Densest packings on the bcc lattice that avoid given separations

The infinite bcc lattice consists of the integer points (x, y, z) with all three coordinates even or all odd, with metric R² = x² + y² + z². Each site has an occupation n = 0 or 1. Pairs fall into symmetry classes, and no two particles may form a pair of an excluded class.

class | R² | example | pairs per site
1 | 3 | (0,0,0) to (1,1,1) | 4
2 | 4 | (0,0,0) to (2,0,0) | 3
3 | 8 | (0,0,0) to (2,2,0) | 6
6 | 16 | (0,0,0) to (4,0,0) | 3
7 | 19 | (0,0,0) to (3,3,1) | 12
8 | 20 | (0,0,0) to (4,2,0) | 12

Bound the greatest density θ of this hard-core gas, over all configurations, when the excluded classes are {1, 2, 3, 6}, {1, 2, 3, 6, 7} or {1, 2, 3, 6, 7, 8}.

An inequality that holds in every state of a small cluster can be averaged over all the cluster's symmetry images. That makes it a linear constraint on θ = ⟨n⟩ in any configuration, periodic or not. Below, a, b, c, … are the values on a cluster's sites, in order, and brackets give the classes of their pairs.

Excluding {1, 2, 3, 6}.
On the pair a (0,0,0), b (1,1,1) [excluded], ⟨(1−a)(1−b)⟩ = 1 − 2θ ≥ 0. Hence θ ≤ 1/2.
On the triangle a (0,0,0), b (2,0,0), c (1,1,1) [all pairs excluded], only one particle fits, so 1 − 3θ ≥ 0. Hence θ ≤ 1/3.
On a (0,0,−2), b (0,−2,0), c (−2,0,0), d (0,0,0), e (2,0,0), f (0,2,0), g (−1,−1,1), k (1,−1,1), l (−1,1,1), m (1,1,1), o (0,0,2), add these lines, whose means follow the arrows:
  2a − (b + c + d + e + f + g + k + l + m + o) → −8θ
  bl + bm + ck + cm + eg + el + fg + fk − 2(ag + ak + al + am) → 0, in a further class 4, with R² = 11
Over 24 allowed states the least sum is −1, so 1 − 8θ ≥ 0. Hence θ ≤ 1/8.
With particles only where 2x − y + 5z ≡ 0 mod 16 (8-site cell, space group C2/m), θ = 1/8 is attained.

Excluding {1, 2, 3, 6, 7}.
On a cluster of 24 sites, optimized weights (not listed), checked on all 285 allowed states, give 6 − 53θ ≥ 0. Hence θ ≤ 6/53.
With particles only where 4x − y + 2z ≡ 0 mod 9 (9-site cell, space group R-3), θ = 1/9, which is 1/477 short.

Excluding {1, 2, 3, 6, 7, 8}.
On a (0,0,−2), b (2,0,−2), c (1,−1,−1), d (−1,1,−1), e (1,1,−1), f (0,−2,0), g (2,−2,0), k (−2,0,0), l (0,0,0), m (2,0,0), o (0,2,0), p (2,2,0), r (−1,−1,1), s (1,−1,1), t (−1,1,1), u (1,1,1), v (0,0,2), w (2,0,2), add:
  d + r − 2(b + g + k + l + m + o + p + u + v + w) → −18θ
  2(bd + bu + ew + gr + gu + ku + ps + pt + tw) − (dm + dv + mr + or) − 2(as + at + ef + ft) − 3(ar + df) → 0, in class 4
  2(bo + gv + ow + pv) − 2ct − 3(ds + er) → 0, in a further class 5, with R² = 12
Over 85 allowed states the least sum is −2, so 1 − 9θ ≥ 0. Hence θ ≤ 1/9.
With particles only at (0,0,0), (1,3,1), with periods (2,2,−2), (2,2,4), (−2,4,2) (18-site cell, space group P-31c), θ = 1/9 is attained.

excluded classes | sites in the largest cluster that the bound uses | upper bound | packing's density | gap relative to that density
{1, 2, 3, 6} | 11 | 1/8 | 1/8 | 0
{1, 2, 3, 6, 7} | 24 | 6/53 | 1/9 | 1.9%
{1, 2, 3, 6, 7, 8} | 18 | 1/9 | 1/9 | 0